Antiferromagnetic spin-1 bosons on the honeycomb lattice at filling 1

Each site of the infinite honeycomb lattice holds any number of spin-1 bosons, with Cartesian components a, b, c, total number n and total spin S. A site has 3 neighbours.
H = −Σ_⟨ij⟩ K_ij + Σ u_i, with K_ij = a_i†a_j + b_i†b_j + c_i†c_j + h.c. and u = 5n(n − 1) + ½(S² − 2n).
Bound e, the lowest energy per site at mean density ⟨n⟩ = 1.

Bounds and percentage ranges are rounded outwards (lower ends down, upper ends up). Gaps and other percentages come from the printed numbers.

Anderson's bound writes H as a sum of overlapping cluster Hamiltonians h, each at least its lowest level. Single bonds need no chemical potential here. Each h conserves N = Σ n, so small N can be diagonalized (levels at or near the minimum are rounded down, to certified floors). For the tail of large N, h is bounded by a sum of one-site floors, since ±K_ij ≤ n_i + n_j, and S² ≥ 0 gives u ≥ −6n + 5n².
A bond has h = −K₁₂ + (1/3)(u₁ + u₂). For N = 0…2 the lowest levels are 0, −1, −1.0704. For whole n the floor is (5/3)n² − 3n ≥ 2n − 10/3 on each end, so h ≥ 2N − 20/3, which is at least −0.6667 from N = 3 on. So e ≥ 3/2 × (−1.0704) ≥ −1.606.

Trial states bound e from above. The best Gutzwiller product of one-site states that was found has probabilities P(0), P(1), … ≈ 0.130, 0.744, 0.123, 0.003, <0.001, … with a condensate amplitude of 0.77. From its unrounded amplitudes, on-site energy 1.26 and hopping −1.76 give e ≤ −0.500. Products of clusters of 2 sites, holding 1/3 of the bonds, give −0.553.

In the table, a cluster's bonds first have equal weights within a class, each with its share of its ends. Then each u, n and bond gets its own weight. The chemical potential is optimized for every entry. Sectors up to the listed N are certified one by one, on symmetric states, which hold the lowest level by Perron–Frobenius. A star is all the bonds at one site. Gaps from the reweighted bounds to −0.553 are relative to T = 1.76, the size of the hopping energy in the cluster product.
clusters | sites | N ≤ | states in the largest sector | e ≥ (equal) | e ≥ (reweighted) | gap | seconds
bonds | 2 | 11 | 2184 | −1.606 | −1.606 | 60% | 0.2
pairs of adjacent bonds | 3 | 6 | 1561 | −1.205 | −1.172 | 35% | 0.3
stars | 4 | 8 | 14472 | −1.048 | −1.018 | 26% | 2

Once averaged over the lattice's symmetries, a state has the same ⟨n⟩, ⟨u⟩ and ⟨K⟩ throughout each class, and reweighting exploits that. The optimum of the equally weighted stars has these uncertified averages:
part | averages | its best share of the class's u or K
α: 1 site of degree 3 | ⟨n⟩ = 1.00, ⟨u⟩ = 1.15 | 0.66
β: 3 sites of degree 1 | ⟨n⟩ = 1.00, ⟨u⟩ = 0.80 | 0.34
3 bonds α–β | ⟨K⟩ = 1.35 | 1.00
After reweighting, ⟨u⟩ = 1.02 on sites and ⟨K⟩ = 1.36 on bonds. Leaving the weights of n or of u unoptimized gives −1.026 or −1.048. With all weights free, also making equivalent sites agree on every P(n) up to n = 4 gives −1.016. At the reweighted optimum (−1.018) the 4-site cluster has N = 4, and P(n) ≈ 0.113, 0.775, 0.110, 0.002, <0.001, … on a site of degree 3, against 0.125, 0.753, 0.119, 0.003, <0.001, … in the cluster product. Thus −1.016 ≤ e ≤ −0.553, and the Gutzwiller bound is too high by 3.0% to 30% of T.

With the hopping scaled by s, using reweighted stars:
s | e ≥ | Gutzwiller e ≤
1/4 | −0.050 | 0.000
1/2 | −0.228 | 0.000
3/4 | −0.558 | −0.129
5/4 | −1.564 | −0.984
3/2 | −2.165 | −1.533
2 | −3.458 | −2.742
As e is concave in s, the true hopping energy at s = 1 is at least (−3.458 + 0.553)/1 = −2.905 and at most (−0.553 + 0.05)/0.75 < −0.670.